Handy–Bessis bounds for the well x⁶ + 4x² + 0.1x

A particle on the whole line has H = p² + V, with V = x⁶ + 4x² + 0.1x and ħ = 2m = 1. Bound the lowest level, E₀.

Bounds, including derived ones, are rounded outwards (lower ones down, upper ones up). Widths come from the printed numbers.

The lowest state has no node, so μₜ = ∫xᵗψ dx are the moments of a positive measure. For a test function h, (H − E)h = R with
  R = −h″ + (x⁶ + 4x² + 0.1x − E)h.
At E = E₀, ∫Rψ dx = 0. Taking h = xᵗ gives
  μₜ₊₆ + 4μₜ₊₂ + 0.1μₜ₊₁ − Eμₜ − t(t − 1)μₜ₋₂ = 0
With μ₀ = 1, in terms of E, μ₁, μ₂, μ₃, μ₄ and μ₅,
  μ₆ = E − 0.1μ₁ − 4μ₂
  μ₇ = Eμ₁ − 0.1μ₂ − 4μ₃
  μ₈ = 2 + Eμ₂ − 0.1μ₃ − 4μ₄
  μ₉ = 6μ₁ + Eμ₃ − 0.1μ₄ − 4μ₅

Their Hankel matrix must be positive. For instance,
  μ₄μ₆ − μ₅² = Eμ₄ − 0.1μ₁μ₄ − 4μ₂μ₄ − μ₅² ≥ 0
  μ₆μ₈ − μ₇² = 2E − 0.2μ₁ − 8μ₂ + E²μ₂ − 0.1Eμ₃ − 4Eμ₄ − E²μ₁² + 0.1Eμ₁μ₂ + 0.01μ₁μ₃ + 8Eμ₁μ₃ + 0.4μ₁μ₄ − 0.01μ₂² − 4Eμ₂² − 0.4μ₂μ₃ + 16μ₂μ₄ − 16μ₃² ≥ 0
Where that fails, some h has R > 0, which the integral above forbids at E₀. At E = 1.3,
  h = x⁴ − 4x² + 5.6
  h″ = 12x² − 8
  R = x¹⁰ − 4x⁸ + 9.6x⁶ + 0.1x⁵ − 17.3x⁴ − 0.4x³ + 15.6x² + 0.56x + 0.72
R is positive, with minimum 0.71 at x ≈ −0.0179. As h > 0 too, the local energy E + R/h exceeds E, and E₀ > 1.3 (Barta).
At E = 2.5,
  h = x⁶ − 7x⁴ + 18x² − 16
  h″ = 30x⁴ − 84x² + 36
  R = x¹² − 7x¹⁰ + 22x⁸ + 0.1x⁷ − 46.5x⁶ − 0.7x⁵ + 59.5x⁴ + 1.8x³ − 25x² − 1.6x + 4
R is positive, with minimum 0.15 at x ≈ 0.548. Here h changes sign at x ≈ ±1.41. Kept only where h < 0, so that hR < 0, the test function is a trial state of energy below E, so E₀ < 2.5.
The table has the best bounds found as more moments are used, each with an exactly checked h. Diagonalization guides the search for E. The interval's width is relative to the first excitation energy, E₁ − E₀ ≈ 4.72.

moments up to | matrix size | E₀ | width | seconds
x⁶ | 4 | ≥ −0.1 | — | 0.02
x⁸ | 5 | ≥ −0.1 | — | 0.02
x¹⁰ | 6 | ≥ 1.5 | — | 0.02
x¹² | 7 | [1.5, 2.38] | 0.19 | 0.03
x¹⁴ | 8 | [2.09, 2.38] | 0.061 | 0.04
x¹⁶ | 9 | [2.09, 2.179] | 0.019 | 0.04
x²⁰ | 11 | [2.144, 2.1576] | 0.0029 | 0.06
x²⁴ | 13 | [2.1536, 2.15451] | 1.9×10⁻⁴ | 0.1
x²⁸ | 15 | [2.154370, 2.154417] | 1.0×10⁻⁵ | 0.1
x³² | 17 | [2.154387, 2.1544001] | 2.8×10⁻⁶ | 0.2
x⁴⁰ | 21 | [2.15439741, 2.15439747] | 1.3×10⁻⁸ | 0.4

Any positive factor may multiply both the measure and the test function, which changes the recursion. With moments up to x¹⁴, and factors scaled to the diagonalized state's size:

factor | E₀ | width
exp(−0.5x²) | [2.138, 2.176] | 0.0081
exp(−x²) | [2.1523, 2.179] | 0.0057
exp(−3x²) | [2.10, 2.30] | 0.042
exp(−0.4x⁴) | ≤ 2.45 | —
exp(−x⁴) | ≤ 2.23 | —
exp(−3x⁴) | ≤ 2.61 | —

With the factor exp(−x²),
  R = −h″ + 4xh′ + (x⁶ + 0.1x + 2 − E)h
  μₜ₊₆ + 0.1μₜ₊₁ + [2(2t + 1) − E]μₜ − t(t − 1)μₜ₋₂ = 0
At E = 2.1,
  h = x⁶ − 7x⁴ − 5x² − 2.3x + 98
  h′ = 6x⁵ − 28x³ − 10x − 2.3
  h″ = 30x⁴ − 84x² − 10
  R = x¹² − 7x¹⁰ − 5x⁸ − 2.2x⁷ + 121.9x⁶ − 0.7x⁵ − 141.3x⁴ − 0.5x³ + 44.27x² + 0.83x + 0.2
R is positive, with minimum 0.20 at x ≈ −0.00938. Also h > 0, so E₀ > 2.1.
At E = 2.2,
  h = x⁴ + x² + 0.3x − 11.8
  h′ = 4x³ + 2x + 0.3
  h″ = 12x² + 2
  R = x¹⁰ + x⁸ + 0.3x⁷ − 11.8x⁶ + 0.1x⁵ + 15.8x⁴ + 0.1x³ − 4.17x² − 0.04x + 0.36
R is positive, with minimum 0.042 at x ≈ 0.398. Here h changes sign at x ≈ −1.75 and 1.70, so E₀ < 2.2.

moments up to | E₀ with this factor | width | seconds
x⁶ | ≥ 1.96 | — | 0.01
x⁸ | [1.99, 2.55] | 0.12 | 0.02
x¹⁰ | [2.01, 2.186] | 0.037 | 0.02
x¹² | [2.108, 2.179] | 0.015 | 0.03
x¹⁴ | [2.1523, 2.179] | 0.0057 | 0.03
x¹⁶ | [2.1524, 2.1573] | 0.0010 | 0.04
x²⁰ | [2.15419, 2.15466] | 1.0×10⁻⁴ | 0.06
x²⁴ | [2.154351, 2.154408] | 1.2×10⁻⁵ | 0.09
x²⁸ | [2.1543968, 2.154404] | 1.5×10⁻⁶ | 0.1
x³² | [2.1543968, 2.15439754] | 1.6×10⁻⁷ | 0.2

Together, these bounds put E₀ in [2.15439741, 2.15439747].

Perturbation theory about the oscillator 4x², whose lowest state is exp(−x²), multiplies that state by 1 + h₁ + h₂ + …, with
  h₁ = (−48x − 225x² − 150x⁴ − 80x⁶)/1920
  h₂ = (47520x + 788679x² + 38880x³ + 541125x⁴ + 19008x⁵ + 293100x⁶ + 7680x⁷ + 126900x⁸ + 35520x¹⁰ + 6400x¹²)/7372800
Its partial sums, of the terms as rounded, compare with the best bounds on E₀ as follows.

order | energy term | sum | (sum − nearer bound)/(E₁ − E₀)
0 and 1 | 143/64 ≈ 2.2344 | 2.2344 | 0.017
2 | ≈ −0.2139 | 2.0205 | −0.028
3 | ≈ 0.5916 | 2.6121 | 0.097
4 | ≈ −3.1138 | −0.5017 | −0.56
5 | ≈ 26.3827 | 25.8810 | 5.0
6 | ≈ −328.8604 | −302.9794 | −65

Let E* be the lowest level for V = x⁶ + 2x² + 0.1x. With test functions exp(−x²) h,
  R = −h″ + 4xh′ + (x⁶ − 2x² + 0.1x + 2 − E)h
  μₜ₊₆ − 2μₜ₊₂ + 0.1μₜ₊₁ + [2(2t + 1) − E]μₜ − t(t − 1)μₜ₋₂ = 0
  μ₆ = −2 + E − 0.1μ₁ + 2μ₂
  μ₇ = −6μ₁ + Eμ₁ − 0.1μ₂ + 2μ₃
  μ₈ = 2 − 10μ₂ + Eμ₂ − 0.1μ₃ + 2μ₄
At E = 1.4,
  h = x² + 4
  h′ = 2x
  h″ = 2
  R = x⁸ + 4x⁶ − 2x⁴ + 0.1x³ + 0.6x² + 0.4x + 0.4
R is positive, with minimum 0.28 at x ≈ −0.517. Also h > 0, so E* > 1.4.
At E = 1.8,
  h = x⁴ − x² + 0.2x − 7.4
  h′ = 4x³ − 2x + 0.2
  h″ = 12x² − 2
  R = x¹⁰ − x⁸ + 0.2x⁷ − 9.4x⁶ + 0.1x⁵ + 18.2x⁴ − 0.5x³ − 5.38x² + 0.1x + 0.52
R is positive, with minimum 0.076 at x ≈ −0.406. Here h changes sign at x ≈ −1.83 and 1.79, so E* < 1.8.
Moments up to x³² put E* in [1.6965826, 1.69658465], and E* − E₀ in [−0.45781487, −0.45781276].